Slowest relaxation of a stirred mixture of 3 species

N particles react by
A + B ⇌ A + C, k = 2 forward, 1 back
A + B ⇌ B + C, k = 2 forward, 1 back
B + C ⇌ 2C, k = 2 forward, 1 back
at rates k·nn′/N, or k·n(n − 1)/N for like reactants. Bound the master equation's least nonzero decay rate Δ, over all compositions, as N → ∞.

All bounds are rounded outwards (lower ones down, upper ones up). The percentage width comes from the printed bounds.

Write dp/dt = −Hp/N. Detailed balance holds at A:B:C = 1:1:2, so H is similar to a sum of positive terms hᵢⱼ, one for each pair of particles. Two particles: H = [[4,−1,−1,0], [−2,1,0,0], [−2,0,3,−2], [0,0,−2,2]] on AB,AC,BC,CC; and H = 0 on any other pair. So a pair term has norm at most 5.682.

Upper bounds. The fractions obey a′ = −2ab + bc, b′ = −2ab + ac − 2bc + c², c′ = 4ab − ac + bc − c². Near an equilibrium, linear observables are eigenfunctions up to an error of order 1/√N, so each nonzero eigenvalue x of the linearized dynamics is at least Δ. Among the species present, its matrix is minus the Jacobian. For absent species it is instead minus the rate matrix of one such particle in that background, which counts as lost when a reaction leaves two of them. For example, by composition A:B:C,
1:0:0 has [[0,0,0], [0,4,−1], [0,−2,1]], x(x² − 5x + 2) = 0, so Δ ≤ (5 − √17)/2 ≤ 0.4385.
0:1:0 has [[4,0,−1], [0,0,0], [−2,0,3]], x(x − 2)(x − 5) = 0, so Δ ≤ 2.
1:1:2 has [[2,0,−1], [0,6,−3], [−2,−6,4]]/4, x(2x² − 6x + 3) = 0, so Δ ≤ (3 − √3)/2 ≤ 0.6340.

Lower bounds. H² sums products of pair terms that coincide (≥ 0), share one particle (T) or are disjoint (R ≥ 0). If T + tR ≥ κH for n particles and some fixed t, averaging over the n-subsets of N particles gives T + tR(n − 3)/(N − 3) ≥ κH(N − 2)/(n − 2). For large N the left side is at most H², so Δ ≥ κ/(n − 2). For n = 3, κ is the least generalized eigenvalue away from the zero mode. On the class of connected states on which H acts:
AAB,AAC,ABB,ABC,ACC,BBC,BCC,CCC: H = [[8,−2,0,−1,0,0,0,0], [−4,2,0,0,0,0,0,0], [0,0,8,−1,0,−2,0,0], [−4,0,−4,8,−4,0,−2,0], [0,0,0,−4,4,0,0,0], [0,0,−4,0,0,6,−2,0], [0,0,0,−2,0,−4,8,−6], [0,0,0,0,0,0,−4,6]], T = [[36,−10,4,−9,2,0,2,0], [−20,6,0,2,0,0,0,0], [4,0,36,−11,4,−14,4,0], [−36,4,−44,54,−28,12,−18,6], [8,0,16,−28,18,0,4,0], [0,0,−28,6,0,22,−18,12], [8,0,16,−18,4,−36,62,−54], [0,0,0,4,0,16,−36,36]], 12κ⁷ − 296κ⁶ + 2725κ⁵ − 11504κ⁴ + 21372κ³ − 10828κ² − 7661κ + 5724 = 0, κ = −0.6022
That proves nothing.

Lower bounds on Δ as n grows. Knabe's version uses only the n-particle gap ε and the pair term's norm, and the other columns are κ/(n − 2):
n | largest matrix | gap ε of H ≥ | Knabe (ε − 5.682)/(n − 2) | t = 0 | t = 1 | t = 100 | seconds
3 | 8 | 0.9079 | none | fails (≈ −0.60) | fails (≈ −0.60) | fails (≈ −0.60) | 0.01
4 | 13 | 1.17 | none | fails (≈ −0.39) | fails (≈ −0.27) | 0.108 | 0.01
5 | 19 | 1.484 | none | fails (≈ −0.26) | fails (≈ −0.11) | 0.311 | 0.02
7 | 34 | 2.259 | none | fails (≈ −0.13) | 0.0811 | 0.421 | 0.02
10 | 64 | 3.636 | none | fails (≈ −0.033) | 0.243 | 0.4345 | 0.03
15 | 134 | 5.903 | 0.017 | 0.0394 | 0.362 | 0.4362 | 0.1
25 | 349 | 10.31 | 0.201 | 0.0963 | 0.399 | 0.4372 | 0.8

So 0.4372 ≤ Δ ≤ 0.4385, a width of 0.30% of the upper bound. A worst state (uncertified) at n = 25, t = 100 has mean composition 96:1:3%, against 100:0:0% for the best equilibrium above.